16 spin-½ electrons on Haldane's sphere at 2l = 11 with softened Coulomb repulsion, total spin 0

N = 16 spin-½ electrons share the 12 orbitals of one Landau level on a sphere, a finite shell with l = 11/2. That is the value 2l = (3/4) N − 1 of the singlet ν = 4/3 state. With n_m the number of pairs of angular momentum 2l − m (spin triplets for odd m, singlets otherwise), and Haldane's pseudopotentials V_m as coefficients,
H = 0.576 n₀ + 0.4214 n₁ + 0.3469 n₂ + 0.3039 n₃ + 0.2762 n₄ + 0.2571 n₅ + 0.2436 n₆ + 0.2337 n₇ + 0.2267 n₈ + 0.2217 n₉ + 0.2186 n₁₀ + 0.2171 n₁₁.
These are the rounded values for 1/√(r² + 1) (in units of e²/εℓ) in the n = 0 Landau level, with r the chord in magnetic lengths ℓ and radius √(11/2). There is no neutralizing background. Bound the lowest energy E with total spin S = 0.

Bounds are rounded outwards (lower ones down, upper ones up), and the certificate's constant down. Gaps come from the printed numbers, and the shares of the excess are rounded to sum to 100%.

The 12 numbers n_m ≥ 0 sum to 120, of which S(S + 1)/2 + 3N(N − 2)/8 = 84 are triplets. Spread evenly over the pair states they give 39.797, the mean energy of all 70,785 states with S = S_z = 0. The best S = 0 vector in 11,483 occupation states (2 s) gives E ≤ 38.904. Gaps to the upper bound are given as shares of the 0.893 gained below that mean.

Minimizing ⟨H⟩ over mean n_m, under conditions that every state obeys, bounds E from below. The rank-k density multipole has the square G_k = 16 + 2 Σ R_k(m) n_m ≥ 0, where the 6j symbol in R_k(m) = 12(−1)^m{11/2 11/2 11−m; 11/2 11/2 k} makes it a polynomial in x = (11 − m)(12 − m)/71.5 − 1: R₁ = x, R₂ = (429 x² + 6 x − 143)/280. The spin density gives G′_k = 48 + 2 (Σ_triplet − 3 Σ_singlet) R_k n_m ≥ 0. The eight holes form h_m = n_m − (1/3) w_m ≥ 0 pairs in a channel of w_m states, so n₀ ≥ 23/3, n₁ ≥ 21, n₂ ≥ 19/3 and so on.
With G₁ alone, the minimum 35.383 has n₃ ≈ 82.13, n₄ = 36 and n₅ = 28/15, where R₁ ≈ 0.007, −0.217, −0.413 and G₁ = 0.
With G₁ and G₂ alone, the minimum 37.761 has n₁ ≈ 17.98, n₂ = 36, n₃ ≈ 38.76 and n₁₁ ≈ 27.27, where R₂ ≈ −0.055, −0.403, −0.510, 1.000 and G₁ = G₂ = 0.
With G₁, …, G₃ alone, the minimum 38.475 has n₁ ≈ 38.96, n₂ ≈ 23.05, n₅ ≈ 16.29, n₆ ≈ 12.95 and n₇ ≈ 28.75, where R₃ ≈ −0.429, −0.393, 0.455, 0.408, 0.176 and G₁ = G₂ = G₃ = 0.
With G₁, …, G₄ alone, the minimum 38.657 has n₀ ≈ 1.36, n₁ ≈ 45.61, n₄ ≈ 22.25, n₅ ≈ 36.70, n₁₀ ≈ 12.40 and n₁₁ ≈ 1.69, where R₄ ≈ 0.181, −0.478, 0.276, −0.087, 0.720, 1.000 and G₁ = G₂ = G₃ = G₄ = 0.
Each row gives the bound, and the multipole that its minimum violates most (relative to its constant term), both from unrounded n_m.
conditions | E ≥ | gap | worst multipole | time
G_k, k ≤ 1 | 35.383 | 394% | G₂ = −101 | <1 ms
G_k, k ≤ 2 | 37.761 | 128% | G₃ = −86 | <1 ms
G_k, k ≤ 3 | 38.475 | 48% | G₄ = −56 | 1 ms
G_k, k ≤ 4 | 38.657 | 28% | G₅ = −70 | 1 ms
G_k, k ≤ 5 | 38.749 | 17% | G₆ = −31 | 2 ms
G_k, k ≤ 6 | 38.758 | 16% | G₇ = −27 | 2 ms
G_k, k ≤ 8 | 38.758 | 16% | G′₄ = −54 | 2 ms
G_k, k ≤ 10 | 38.759 | 16% | G′₄ = −30 | 3 ms
G_k, k ≤ 11 | 38.759 | 16% | G′₄ = −24 | 3 ms
all G_k, G′_k | 38.759 | 16% | all ≥ 0 | 6 ms
+ holes | 38.833 | 8.0% | all ≥ 0 | 10 ms
Onsager's choice, subtracting the potential's own multipole expansion, gives 38.754 (gap 17%).

A rounded certificate for the full linear program subtracts
0.0869 G₁ + 0.0336 G₂ + 0.0077 G₃ + 0.0006 G′₆ + 0.0003 G′₇ + 0.0459 h₀ + 0.0019 h₄ + 0.0004 h₅ + 0.0025 h₆ + 0.003 h₁₀ + 0.0015 (triplets − 84)
from H, leaving the constant −1.589634 and pair energies ≥ 0.336809. So E ≥ 120·0.336809 − 1.589634 ≥ 38.827. The best trial state's excess of 0.077 over that sits, by unrounded values, in G₂ (35%), G₃ (32%), G′₆ (8%), h₄ (6%), G′₇ (4%) and h₆ (3%), with the other 12% in smaller terms. The unrounded certificate, which isn't printed, proves the stronger 38.833.

For cubic O, O†O + OO† has no three-body part, so it constrains the n_m too. Its positivity for O = a†a†a† (T1: 28 blocks up to 4×4, 30 ms) leaves the bound as it is. Adding O = a†a†a (T2: 33 blocks up to 12×12, 80 ms) gives 38.881 (gap 2.6%). In all, 38.881 ≤ E ≤ 38.904, with the lower bound from the run with T2, whose own certificate isn't printed.

The mean n_m for m ≤ 9 at each optimum, and the structure factor from all the unrounded n_m (uncertified):
m | x | spread evenly | linear program | + T1, T2 | best trial
0 | 0.85 | 10.62 | 7.67 | 7.67 | 7.68
1 | 0.54 | 26.73 | 22.95 | 25.03 | 25.37
2 | 0.26 | 8.77 | 15.32 | 11.83 | 12.19
3 | 0.01 | 21.64 | 24.16 | 22.51 | 20.94
4 | −0.22 | 6.92 | 5.00 | 7.63 | 7.38
5 | −0.41 | 16.55 | 13.00 | 16.07 | 17.19
6 | −0.58 | 5.08 | 3.67 | 4.70 | 4.67
7 | −0.72 | 11.45 | 17.07 | 11.69 | 12.26
8 | −0.83 | 3.23 | 3.35 | 2.89 | 2.87
9 | −0.92 | 6.36 | 5.60 | 7.18 | 6.86
G_k/16 for k = 1, …, 11, linear program: 0, 0, 0, 0.39, 1.42, 0.51, 0.15, 0.77, 0.35, 0.08, 0.29.
+ T1, T2: 0.00, 0.03, 0.11, 0.58, 0.57, 0.50, 0.46, 0.45, 0.44, 0.39, 0.27.
Best trial: 0.00, 0.05, 0.20, 0.40, 0.55, 0.59, 0.55, 0.48, 0.39, 0.32, 0.28.

The same conditions, spin by spin:
S | E ≥ | E ≤
0 | 38.881 | 38.904
1 | 38.882 | 38.927
2 | 38.884 | 38.943
3 | 38.891 | 38.949
4 | 38.912 | 38.972
The ground state must have S ≤ 3. A Zeeman term −B S_z forces S = 4 when B > 0.081, and can't when 0 ≤ B < 0.002.